The hyperfine ground state of a donor with 79 nuclei

A spin 1/2, S₁, has H = Σ A S₁·I (model values, MHz) with 1 × ⁷⁵As (I = 3/2, A = 60), 6 × ²⁹Si (I = 1/2, A = 50), 12 × ²⁹Si (I = 1/2, A = 20), 12 × ²⁹Si (I = 1/2, A = 15), 24 × ²⁹Si (I = 1/2, A = 8) and 24 × ²⁹Si (I = 1/2, A = 5). Bound the lowest energy E₀.

Bounds are rounded outwards (lower ones down, upper ones up), term by term in the sums for δ. Errors come from the printed bounds.

E₀ is at least the sum of the minima of H's parts, and for spins a ≤ b a dot product lies between −a(b+1) and ab. Nucleus by nucleus, E₀ ≥ −60×(1/2)×(3/2 + 1) − 6×50×(1/2)×(1/2 + 1) − 12×20×(1/2)×(1/2 + 1) − 12×15×(1/2)×(1/2 + 1) − 24×8×(1/2)×(1/2 + 1) − 24×5×(1/2)×(1/2 + 1) = −849.

Call the groups' total spins S₂ to S₇. A star of bonds has no sign problem, so by Perron–Frobenius the ground state has each at its largest size, K = 3/2 for S₂, 6×1/2 = 3 for S₃, 12×1/2 = 6 for S₄, 12×1/2 = 6 for S₅, 24×1/2 = 12 for S₆ and 24×1/2 = 12 for S₇. Lieb–Mattis gives its total spin, S = |3/2 + 3 + 6 + 6 + 12 + 12 − 1/2| = 40. The collinear state gives E₀ ≤ −(1/2)×(60×3/2 + 50×3 + 20×6 + 15×6 + 8×12 + 5×12) = −303, and group by group E₀ ≥ −60×(1/2)×(3/2 + 1) − 50×(1/2)×(3 + 1) − 20×(1/2)×(6 + 1) − 15×(1/2)×(6 + 1) − 8×(1/2)×(12 + 1) − 5×(1/2)×(12 + 1) = −382.

Slice the couplings into nested layers, each with one coupling to a sum of spins S(…):
  10 S₁·S₂ ≥ −10×(1/2)×(3/2 + 1) = −12.5
  30 S₁·S(2,3) ≥ −30×(1/2)×(9/2 + 1) = −82.5
  5 S₁·S(2,3,4) ≥ −5×(1/2)×(21/2 + 1) = −28.75
  7 S₁·S(2,3,4,5) ≥ −7×(1/2)×(33/2 + 1) = −61.25
  3 S₁·S(2…6) ≥ −3×(1/2)×(57/2 + 1) = −44.25
  5 S₁·S(2…7) ≥ −5×(1/2)×(81/2 + 1) = −103.75
So E₀ ≥ −333.

For spin 1/2 and A > 0 the ground state has every group up and the central spin down, mixed with single flip-flops. Its energy is −ΣAK/2 − δ, where the secular equation reads δ = Σ A²K/(2ΣAK + 2δ − A). Here 2ΣAK = 1212 and A²K = 60²×3/2 = 5400, 50²×3 = 7500, 20²×6 = 2400, 15²×6 = 1350, 8²×12 = 768, 5²×12 = 300. The right side falls with δ, so upper and lower bounds alternate, starting from half the largest A:
  δ ≤ 30 gives δ ≥ 5400/1212 + 7500/1222 + 2400/1252 + 1350/1257 + 768/1264 + 300/1267 ≥ 4.45 + 6.13 + 1.91 + 1.07 + 0.6 + 0.23 = 14.39
  δ ≥ 14.39 gives δ ≤ 5400/1180.78 + 7500/1190.78 + 2400/1220.78 + 1350/1225.78 + 768/1232.78 + 300/1235.78 ≤ 4.58 + 6.3 + 1.97 + 1.11 + 0.63 + 0.25 = 14.84
  δ ≤ 14.84 gives δ ≥ 5400/1181.68 + 7500/1191.68 + 2400/1221.68 + 1350/1226.68 + 768/1233.68 + 300/1236.68 ≥ 4.569 + 6.293 + 1.964 + 1.1 + 0.622 + 0.242 = 14.79
  δ ≥ 14.79 gives δ ≤ 5400/1181.58 + 7500/1191.58 + 2400/1221.58 + 1350/1226.58 + 768/1233.58 + 300/1236.58 ≤ 4.571 + 6.295 + 1.965 + 1.101 + 0.623 + 0.243 = 14.798
So E₀ ≥ −(1212/4 + 14.798) = −317.798, and E₀ ≤ −317.79.

From above, couple spins of sizes a and b to c (a ⊗ b → c), step by step. In a coupled state Sᵢ acts as gᵢS(X) (projection theorem), with g = 1 at first. Joining X to Y adds the energy G times the product S(X)·S(Y), where G = Σ A gᵢgⱼ over the bonds between them:
  Align S(2,3,4,5) to 33/2: g = 1/11 for spin 3/2, 2/11 for spin 3 and 4/11 for spin 6.
  Align S(6,7) to 24: g = 1/2.
  S₁ with S(2,3,4,5), 1/2 ⊗ 33/2 → 16: product (272 − 0.75 − 288.75)/2 = −8.75, G = 60×(1/11) + 50×(2/11) + 20×(4/11) + 15×(4/11) = 300/11, energy −2625/11; g scales by (0.75 − 8.75)/272 = −1/34 and 35/34.
  S(1…5) with S(6,7), 16 ⊗ 24 → 40: product (1640 − 272 − 600)/2 = 384, G = 8×(−1/34)×(1/2) + 5×(−1/34)×(1/2) = −13/68, energy −1248/17.
So E₀ ≤ −2625/11 − 1248/17 < −312.04, with S = 40.

Diagonalizing 7 states certifies −317.7947 ≤ E₀ ≤ −317.7946 MHz. Measured from the upper end, and relative to the 14.7946 that it gains below the collinear state, the errors are 3591% for nuclei, 434% for groups, 103% for layers, 0.023% for δ's lower bound on E₀ and 39% for the coupled state. At total Sᶻ = 40, ⟨Sᶻ⟩ ≈ −0.476 for S₁, 1.492 for S₂, 2.990 for S₃, 5.997 for S₄, 5.998 for S₅, 11.999 for S₆ and 12.000 for S₇.